Nine quantum particles joined as a tree with five leaves: bounds from springs

Nine distinguishable particles of mass 1 move in the two-dimensional continuum at zero total momentum. They are bonded along 12, 13, 26, 34, 35, 67, 68, 69, and H = Σpᵢ²/2mᵢ + Σ_bonds v(r), with ħ = 1. Bound the ground-state energy E for v = −1/r and v = r.

Bounds are rounded outwards (lower ones down, upper ones up), and the constants in their formulas in the safe direction. Percentages come from the printed numbers.

If the kinetic energy is at least Σap², with each p conjugate to its bond, then E is at least the sum of the lowest levels e(a) of ap² + v. The naive split divides each particle's 1/2m equally among its bonds. Any springs kr²/2 on the bonds give a split that wastes nothing: if their ground state has ⟨r²⟩ = D on a bond, then a = kD²/2 and p = Σₗ⟨rₗ·r⟩pₗ/⟨r²⟩ (optimized Hall–Post). In the tables D, a and e are rounded down in turn, and sums count each bond of a row. For k = 1 the normal modes' z = ω² solve (z − 1)⁴(z⁴ − 12z³ + 47z² − 62z + 9) = 0, and are 0.165, 1, 1, 1, 1, 2.57, 4.17, 5.10, so Σω = ΣD ≈ 10.31.
bonds | naive a | D | a
12 | 1/4 + 1/4 = 1/2 | 1.269903 | 0.806326
13 | 1/4 + 1/6 = 5/12 | 1.248253 | 0.779067
26 | 1/4 + 1/8 = 3/8 | 1.217108 | 0.740675
34, 35 | 1/6 + 1/2 = 2/3 | 1.328193 | 0.882048
67, 68, 69 | 1/8 + 1/2 = 5/8 | 1.305522 | 0.852193

For v = −1/r, scaling gives e(a) = −1/a. The best springs obey k ∝ 1/D^(3/2), solved by iteration (0.08 s) and rounded.
bond | naive e | e at k = 1 | tuned k | D | a | e
12 | −2.0000 | −1.2402 | 0.88 | 1.3487 | 0.8003 | −1.2496
13 | −2.4000 | −1.2836 | 0.9 | 1.3289 | 0.7946 | −1.2585
26 | −2.6667 | −1.3502 | 1 | 1.2377 | 0.7659 | −1.3057
34 (×2) | −1.5000 | −1.1338 | 0.68 | 1.6019 | 0.8724 | −1.1463
67 (×3) | −1.6000 | −1.1735 | 0.75 | 1.5011 | 0.8449 | −1.1836
Summing over bonds gives E ≥ −14.8667 (naive), −9.6621 (k = 1) and −9.6572 (tuned k). Parabolas α + 0.277 kr²/2 that touch v lie above it, so envelope theory gives Σα + Σω ≤ −7.2437 + 9.1771 × √0.277, and E ≤ −2.4137. A Gaussian with variances sD has ⟨H⟩ ≤ 2.2943/s − 8.3421/√s, so E ≤ −7.5829 at s = 0.303. Write it as exp(−ρ²/4s). Any function of this hyperradius ρ sees at most −0.57358∇² − 31.775/ρ in 16 dimensions, the operator that reproduces those terms, so E ≤ −7.8233. On a tree, a product of two-body ground states has no cross terms, so E ≤ 8 e(1) ≤ −8.0000.
Thus −9.6572 ≤ E ≤ −8.0000. Relative to the best upper bound, the three splits fall short by 86%, 21% and 21%, and the envelope misses by 70%. Tuning the springs closes under 1% of the gap left at k = 1.

For v = r, scaling gives e(a) ≥ 1.73721 a^(1/3). The best springs obey k ∝ 1/√D, solved by iteration (0.09 s) and rounded.
bond | naive e | e at k = 1 | tuned k | D | a | e
12 | 1.378 | 1.61692 | 0.97 | 1.287792 | 0.804327 | 1.61558
13 | 1.297 | 1.59849 | 0.98 | 1.262602 | 0.781140 | 1.59990
26 | 1.252 | 1.57179 | 1 | 1.220628 | 0.744966 | 1.57482
34 (×2) | 1.517 | 1.66603 | 0.95 | 1.361938 | 0.881065 | 1.66541
67 (×3) | 1.485 | 1.64701 | 0.96 | 1.331705 | 0.851250 | 1.64641
Summing over bonds gives E ≥ 11.416 (naive), 13.06029 (k = 1) and 13.06035 (tuned k). Parabolas α + 0.874 kr²/2 that touch v lie above it, so envelope theory gives Σα + Σω ≤ 4.738 + 10.131 × √0.874, and E ≤ 14.210. A Gaussian with variances sD has ⟨H⟩ ≤ 2.5326/s + 11.480 √s, so E ≤ 13.110 at s = 0.58. Functions of its hyperradius see at most −0.63315∇² + 2.9152 ρ in 16 dimensions, so E ≤ 13.101. On a tree, a product of two-body ground states has no cross terms, so E ≤ 8 e(1) ≤ 13.898, as e(1) ≤ 1.73722.
Thus 13.06035 ≤ E ≤ 13.101. Relative to the best upper bound, the three splits fall short by 13%, 0.31% and 0.31%, and the envelope misses by 8.5%. Tuning the springs closes under 1% of the gap left at k = 1.